A quantum dot of 19 unit cubes in three layers

Layer 1:
· · · · ·
· A B C D
E F G H ·

Layer 2:
· · I · ·
· · J K ·
· L M N ·

Layer 3:
· · · · ·
· · O P ·
· Q R S ·

Layers are stacked along z, with x to the right and y up the page. Bound the lowest eigenvalue λ of the continuum −∇² in the union of A to S, with ψ = 0 on its surface. How much does λ rise when one cube is removed?

Bounds, including those on each rise, are rounded outwards (lower ones down, upper ones up). Gaps and rises come from the printed bounds.

Enlarging the dot lowers λ, so the enclosing 5×3×3 box gives λ ≥ π²(1/25 + 1/9 + 1/9) ≥ 2.588. The ball of the same volume 19, with a radius just under 1.6554, lies lower too (Faber–Krahn), so λ ≥ π²/1.6554² ≥ 3.601. Along a wall-to-wall chord of length ℓ, the kinetic energy is at least π²/ℓ² per unit probability. Summed over the axis-parallel chords through a point, 1/ℓ² is 1/9 + 1/9 + 1/9 = 1/3 in M; 1/16 + 1/9 + 1/4 = 61/144 in B, C, F, G and H; 1/9 + 1/9 + 1/4 = 17/36 in J, N, R and S; 1/9 + 1/4 + 1/4 = 11/18 in K, O and P; 1/9 + 1/9 + 1 = 11/9 in L and Q; 1/16 + 1/4 + 1 = 21/16 in A; and no less in D, E and I. So λ ≥ π²/3 ≥ 3.289.

A plane section, which costs at least its own lowest level (certified separately), can replace two of the chords. Each cube then pays for its section and for the chord normal to it.

normal | sections and their lower bounds | a cheapest cube | λ ≥
x | BGIJMOR 3.26; CHKNPS 3.56; AFLQ 9.35; D, E 19.73 | B: 3.26 + π²/16 | 3.87
y | EFGHLMNQRS 2.17; ABCDJKOP 3.39; I 19.73 | M: 2.17 + π²/9 | 3.26
z | ABCDEFGH 3.43; IJKLMN 4.47; OPQRS 4.69 | B: 3.43 + π²/9 | 4.52

The inscribed 2×2×3 box BCGHJKMNOPRS gives λ ≤ 11π²/18 ≤ 6.032. A better trial state mixes the normalized ground states of four boxes, each extended by zero: u₁ on BCGHJKMNOPRS (2×2×3, level 6.032), u₂ on FGHLMNQRS (3×1×3, level 12.07), u₃ on ABCFGH (3×2×1, level 13.44) and u₄ on IJM (1×3×1, level 20.84). Where they overlap, (∫uᵢuⱼ, ∫∇uᵢ·∇uⱼ) is (0.486, 2.27) for u₁u₂; (0.290, 1.36) for u₁u₃; (0.348, 1.63) for u₁u₄; (0.214, 1.01) for u₂u₃; (0.183, 0.605) for u₂u₄. These are rounded to the safe side, and ψ = 20u₁ + 2u₂ + u₃ + u₄ has ∫ψ² ≥ 471.988 and ∫|∇ψ|² ≤ 2803.02, so λ ≤ 5.939.

Hersch's method gives each shared face its own number p, and adds p∫ψ² over that face to the energy on one side and −p∫ψ² on the other, which changes nothing in total. Each cube then separates into intervals with these Robin coefficients at their ends (∞ at walls), and λ is at least the lowest cube's level. The table gives each interval's two coefficients and its ground state, with rounded constants and coordinates measured within the cube, and adds up the exact levels, each rounded down.

cube | x ends: ground state | y | z | level ≥
A | (∞, −2.2): sinh(2.14x) | (−0.9, ∞): sin(0.542(1−y)) | (∞, ∞): sin(πz) | −4.58 + 0.29 + 9.86 = 5.57
B | (2.2, 0.2): sin(1.22x + 0.51) | (−0.1, ∞): sin(1.50(1−y)) | (∞, −0.4): sin(1.26z) | 1.49 + 2.26 + 1.59 = 5.34
C | (−0.2, 3.7): sin(1.10(1−x) + 0.29) | (0.2, ∞): sin(1.69(1−y)) | (∞, −0.5): sin(1.17z) | 1.21 + 2.85 + 1.35 = 5.41
D | (−3.7, ∞): sinh(3.70(1−x)) | (∞, ∞): sin(πy) | (∞, ∞): sin(πz) | −13.66 + 9.86 + 9.86 = 6.06
E | (∞, −3.7): sinh(3.70x) | (∞, ∞): sin(πy) | (∞, ∞): sin(πz) | −13.66 + 9.86 + 9.86 = 6.06
F | (3.7, −1.4): sinh(1.30x + 0.37) | (∞, 0.9): sin(1.99y) | (∞, 0.4): sin(1.79z) | −1.71 + 3.97 + 3.20 = 5.46
G | (1.4, 0.2): cos(1.09x − 0.91) | (∞, 0.1): sin(1.63y) | (∞, −0.4): sin(1.26z) | 1.18 + 2.66 + 1.59 = 5.43
H | (−0.2, ∞): sin(1.43(1−x)) | (∞, −0.2): sin(1.43y) | (∞, −0.5): sin(1.17z) | 2.05 + 2.05 + 1.35 = 5.45
I | (∞, ∞): sin(πx) | (−3.7, ∞): sinh(3.70(1−y)) | (∞, ∞): sin(πz) | 9.86 − 13.66 + 9.86 = 6.06
J | (∞, 0.4): sin(1.79x) | (−0.3, 3.7): sin(1.02(1−y) + 0.27) | (0.4, 0.9): cos(1.06z − 0.36) | 3.20 + 1.03 + 1.12 = 5.35
K | (−0.4, ∞): sin(1.26(1−x)) | (0.1, ∞): sin(1.63(1−y)) | (0.5, 0.7): cos(1.04z − 0.45) | 1.59 + 2.66 + 1.08 = 5.33
L | (∞, −2.1): sinh(2.03x) | (∞, ∞): sin(πy) | (−0.4, 0.6): sinh(0.194(1−z) + 0.33) | −4.12 + 9.86 − 0.04 = 5.70
M | (2.1, 0.2): sin(1.21x + 0.52) | (∞, 0.3): sin(1.74y) | (0.4, 0.6): cos(0.956z − 0.40) | 1.46 + 3.03 + 0.91 = 5.40
N | (−0.2, ∞): sin(1.43(1−x)) | (∞, −0.1): sin(1.50y) | (0.5, 0.7): cos(1.04z − 0.45) | 2.05 + 2.26 + 1.08 = 5.39
O | (∞, 0.3): sin(1.74x) | (−0.2, ∞): sin(1.43(1−y)) | (−0.9, ∞): sin(0.542(1−z)) | 3.03 + 2.05 + 0.29 = 5.37
P | (−0.3, ∞): sin(1.35(1−x)) | (0.1, ∞): sin(1.63(1−y)) | (−0.7, ∞): sin(0.921(1−z)) | 1.82 + 2.66 + 0.84 = 5.32
Q | (∞, −2.4): sinh(2.36x) | (∞, ∞): sin(πy) | (−0.6, ∞): sin(1.05(1−z)) | −5.56 + 9.86 + 1.10 = 5.40
R | (2.4, 0.1): sin(1.19x + 0.46) | (∞, 0.2): sin(1.69y) | (−0.6, ∞): sin(1.05(1−z)) | 1.42 + 2.85 + 1.10 = 5.37
S | (−0.1, ∞): sin(1.50(1−x)) | (∞, −0.1): sin(1.50y) | (−0.7, ∞): sin(0.921(1−z)) | 2.26 + 2.26 + 0.84 = 5.36

Hence λ ≥ 5.32, set by P, which beats the planes' 4.52. Subdividing tightens this. Each row below uses the optimal p on its grid for the lower bound, and Rayleigh–Ritz with piecewise triquadratic functions for the upper one. Graded parts grow as 1:3:5 from both ends.

parts per side | numbers p | functions | lower | upper | gap/upper | time
1 | 30 | 65 | 5.39 | 5.73 | 5.9% | 20 ms
2 equal | 348 | 827 | 5.47 | 5.66 | 3.4% | 90 ms
4 equal | 3216 | 8087 | 5.549 | 5.633 | 1.5% | 1.3 s
4 graded | 3216 | 8087 | 5.572 | 5.627 | 0.98% | 1.2 s
6 graded | 11340 | 29075 | 5.595 | 5.624 | 0.52% | 12 s

Removing a cube can only raise λ. The same method encloses the new level, here for seven of the cubes, favouring the well-occupied ones, beside the (uncertified) probability that each held before. Rises are measured from [5.595, 5.624].

removed | probability | lower | upper | rise
B | 6.2% | 6.559 | 6.647 | 16% to 19%
C, which cuts off D | 4.7% | 6.40 | 6.52 | 13% to 17%
J, which cuts off I | 16% | 8.99 | 9.24 | 59% to 66%
K | 13% | 8.02 | 8.27 | 42% to 48%
M | 18% | 8.99 | 9.28 | 59% to 66%
N | 13% | 8.05 | 8.37 | 43% to 50%
O | 4.4% | 6.350 | 6.449 | 12% to 16%